Conserved strings in a compass model on a tetrahedron

Each site has a spin ½ with Pauli matrices X, Y, Z, and a string is a product of these. Find the lowest eigenvalue E₀, and the next, of
  (a) H = X₁X₂ + Y₁Y₃ + Z₁Z₄ + Z₂Z₃ + Y₂Y₄ + X₃X₄
  (b) H = −3Y₁Y₂ − 4Z₁Z₃ − 3X₁X₄ − 4X₂X₃ − 3Z₂Z₄ − 4Y₃Y₄
  (c) H = 3X₁X₂ − Z₁Z₃ + 3Y₁Y₄ + 3Y₂Y₃ − Z₂Z₄ + 3X₃X₄
  (d) H = X₁X₂ + 2Z₁Z₃ + Y₁Y₄ + 2Y₂Y₃ + Z₂Z₄ + 2X₃X₄

Lower bounds are rounded down.

(a) A sum Σ aP of mutually anticommuting strings squares to Σ a², so it is at least −√(Σ a²). Splitting the terms into such groups,
  X₁X₂ + Z₂Z₃ + Y₁Y₃ ≥ −√(1 + 1 + 1) = −√3
  X₃X₄ + Z₁Z₄ + Y₂Y₄ ≥ −√(1 + 1 + 1) = −√3
and E₀ ≥ −2√3 ≥ −3.4642.

The independent strings q₁ = X₁X₂X₃X₄ and q₂ = Z₁Z₂Z₃Z₄ commute with each other and with every term, so each can be set to ±1. Since X₃X₄ = q₁·X₁X₂, Y₂Y₄ = q₁q₂·Y₁Y₃, Z₂Z₃ = q₂·Z₁Z₄,
  H = (1 + q₁)X₁X₂ + (1 + q₁q₂)Y₁Y₃ + (1 + q₂)Z₁Z₄.
Here X₁X₂, Y₁Y₃ and Z₁Z₄ anticommute. In a sector their sum is traceless, and gives a square root with either sign.

Each row is a sector. Its lowest level is the constant, if any, minus the length of each vector of coefficients.
q₁ q₂ | coefficients of X₁X₂, Y₁Y₃, Z₁Z₄ | lowest level
+ + | (2, 2, 2) | −2√3 ≈ −3.464
+ − | (2, 0, 0) | −2
− + | (0, 0, 2) | −2
− − | (0, 2, 0) | −2

Each choice of the q's and of the roots' signs holds two states. So E₀ = −2√3 ≈ −3.4641, with two states. The next level is −2, and the gap is −2 + 2√3 ≈ 1.4641. The first bound was already exact.

(b) Grouping the terms,
  −3Y₁Y₂ − 3X₁X₄ − 3Z₂Z₄ ≥ −√(9 + 9 + 9) = −3√3
  −4X₂X₃ − 4Z₁Z₃ − 4Y₃Y₄ ≥ −√(16 + 16 + 16) = −4√3
and E₀ ≥ −7√3 ≥ −12.1244.

Since Y₃Y₄ = q₁q₂·Y₁Y₂, Z₂Z₄ = q₂·Z₁Z₃, X₂X₃ = q₁·X₁X₄,
  H = (−3 − 4q₁q₂)Y₁Y₂ + (−4 − 3q₂)Z₁Z₃ + (−3 − 4q₁)X₁X₄.
Here Y₁Y₂, Z₁Z₃ and X₁X₄ anticommute. In a sector their sum is traceless, and gives a square root with either sign.

q₁ q₂ | coefficients of Y₁Y₂, Z₁Z₃, X₁X₄ | lowest level
+ + | (−7, −7, −7) | −7√3 ≈ −12.124
+ − | (1, −1, −7) | −√51 ≈ −7.141
− + | (1, −7, 1) | −√51 ≈ −7.141
− − | (−7, −1, 1) | −√51 ≈ −7.141

Each choice of the q's and of the roots' signs holds two states. So E₀ = −7√3 ≈ −12.1244, with two states. The next level is −√51, and the gap is 7√3 − √51 ≈ 4.9829. The first bound was already exact.

(c) Grouping the terms,
  3X₁X₂ − Z₁Z₃ + 3Y₂Y₃ ≥ −√(9 + 1 + 9) = −√19
  3X₃X₄ − Z₂Z₄ + 3Y₁Y₄ ≥ −√(9 + 1 + 9) = −√19
and E₀ ≥ −2√19 ≥ −8.7178.

Since X₃X₄ = q₁·X₁X₂, Z₂Z₄ = q₂·Z₁Z₃, Y₂Y₃ = q₁q₂·Y₁Y₄,
  H = (3 + 3q₁)X₁X₂ + (−1 − q₂)Z₁Z₃ + (3 + 3q₁q₂)Y₁Y₄.
Here X₁X₂, Z₁Z₃ and Y₁Y₄ anticommute. In a sector their sum is traceless, and gives a square root with either sign.

q₁ q₂ | coefficients of X₁X₂, Z₁Z₃, Y₁Y₄ | lowest level
+ + | (6, −2, 6) | −2√19 ≈ −8.718
+ − | (6, 0, 0) | −6
− + | (0, −2, 0) | −2
− − | (0, 0, 6) | −6

Each choice of the q's and of the roots' signs holds two states. So E₀ = −2√19 ≈ −8.7178, with two states. The next level is −6, and the gap is −6 + 2√19 ≈ 2.7178. The first bound was already exact.

(d) Grouping the terms,
  X₁X₂ + Z₂Z₄ + Y₁Y₄ ≥ −√(1 + 1 + 1) = −√3
  2Z₁Z₃ + 2Y₂Y₃ + 2X₃X₄ ≥ −√(4 + 4 + 4) = −2√3
and E₀ ≥ −3√3 ≥ −5.1962.

As before,
  H = (1 + 2q₁)X₁X₂ + (2 + q₂)Z₁Z₃ + (1 + 2q₁q₂)Y₁Y₄.

q₁ q₂ | coefficients of X₁X₂, Z₁Z₃, Y₁Y₄ | lowest level
+ + | (3, 3, 3) | −3√3 ≈ −5.196
+ − | (3, 1, −1) | −√11 ≈ −3.317
− + | (−1, 3, −1) | −√11 ≈ −3.317
− − | (−1, 1, 3) | −√11 ≈ −3.317

Each choice of the q's and of the roots' signs holds two states. So E₀ = −3√3 ≈ −5.1962, with two states. The next level is −√11, and the gap is 3√3 − √11 ≈ 1.8795. The first bound was already exact.